Ground-state phase diagram of the Ising model on the simple cubic lattice

The infinite simple cubic lattice consists of the integer points (x, y, z), with metric R² = x² + y² + z². Each site has a spin σ = ±1, and H = Σ J σᵢσⱼ − Σ h σᵢ, counting each pair once, with couplings labelled by symmetry class.

class | R² | example | pairs per site
1 | 1 | (0,0,0) to (1,0,0) | 3
4 | 4 | (0,0,0) to (2,0,0) | 3

Bound the ground-state energy per site, E₀, for all real J₁, J₄ and h.

With spatial averages M = ⟨σ⟩ and C = ⟨σᵢσⱼ⟩, the energy per site is E = −hM + 3J₁C₁ + 3J₄C₄. An inequality that holds in every state of a small cluster can be averaged over all the cluster's symmetry images. That makes it a linear constraint on these moments in any configuration, periodic or not. Below, a, b, c, … are the values on a cluster's sites, in order, and brackets give the classes of their pairs. A star marks the image under reversal of all spins.

On the pair a (0,0,0), b (2,0,0) [in class 4], L₁ = ⟨(1−a)(1−b)⟩ = 1 − 2M + C₄ ≥ 0.
On (0,0,0), (1,0,0) [in class 1], L₂ = ⟨(1−a)(1−b)⟩ = 1 − 2M + C₁ ≥ 0.
On the straight row a (0,0,0), b (1,0,0), c (2,0,0) [ab, bc in class 1; ac in 4], ⟨(a−b+c)²⟩ = 3 − 4C₁ + 2C₄ ≥ 1, as the sum is odd, so L₃ = 1 − 2C₁ + C₄ ≥ 0.
On the sites of L₃, (a+b+c)² ≥ 1 gives L₄ = 1 + 2C₁ + C₄ ≥ 0.

These and their starred images, with the obvious 1 − C₄ ≥ 0, enclose a polytope with 6 vertices, listed here up to reversal. As E is linear, its least value at a vertex bounds E₀ from below.

vertex | k with Lₖ = 0 | M | C₁ | C₄ | E
I | 1, 2, 3 | 1 | 1 | 1 | 3J₁ + 3J₄ − h
II | 2, 2*, 4 | 0 | −1 | 1 | 3J₄ − 3J₁
III | 1, 2, 4 | 1/3 | −1/3 | −1/3 | (−3J₁ − 3J₄ − h)/3
IV | 1, 1*, 3, 4 | 0 | 0 | −1 | −3J₄

Periodic structures realize these:
I: σ = +1 everywhere.
II: σ = −1 only where x + y + z ≡ 0 mod 2 (2-site cell, rock-salt order).
III: σ = −1 only where x + y − z ≡ 0 mod 3 (3-site cell).
IV: σ = −1 only where x + y − z ≡ 0, 1 mod 4 (4-site cell).

As all 6 are realized, the bound is always exact. A realized vertex is a ground state wherever no adjacent vertex (in brackets) is lower:
I: h ≥ 0 (I*), h ≥ 6J₁ (II), h ≥ 6J₁ + 6J₄ (III), h ≥ 3J₁ + 6J₄ (IV).
II: 6J₁ ≥ h (I), 6J₁ + h ≥ 0 (I*), 6J₁ ≥ 12J₄ + h (III), 6J₁ + h ≥ 12J₄ (III*).
III: 6J₁ + 6J₄ ≥ h (I), 12J₄ + h ≥ 6J₁ (II), 3J₁ + h ≥ 6J₄ (IV).
IV: 3J₁ + 6J₄ ≥ h (I), 3J₁ + 6J₄ + h ≥ 0 (I*), 6J₄ ≥ 3J₁ + h (III), 6J₄ + h ≥ 3J₁ (III*).

The last table starts from the box in which each moment has its own range, and admits the Lₖ by cluster size. It counts the region's vertices and those that a structure realizes. The searches whose results were kept took under 0.01 s, with candidate clusters and inequalities already listed.

inequalities | vertices | realized | relative volume
none | 8 | 2 | 4.50
up to 2 sites | 5 | 3 | 1.50
up to 3 sites | 6 | 6 | 1.00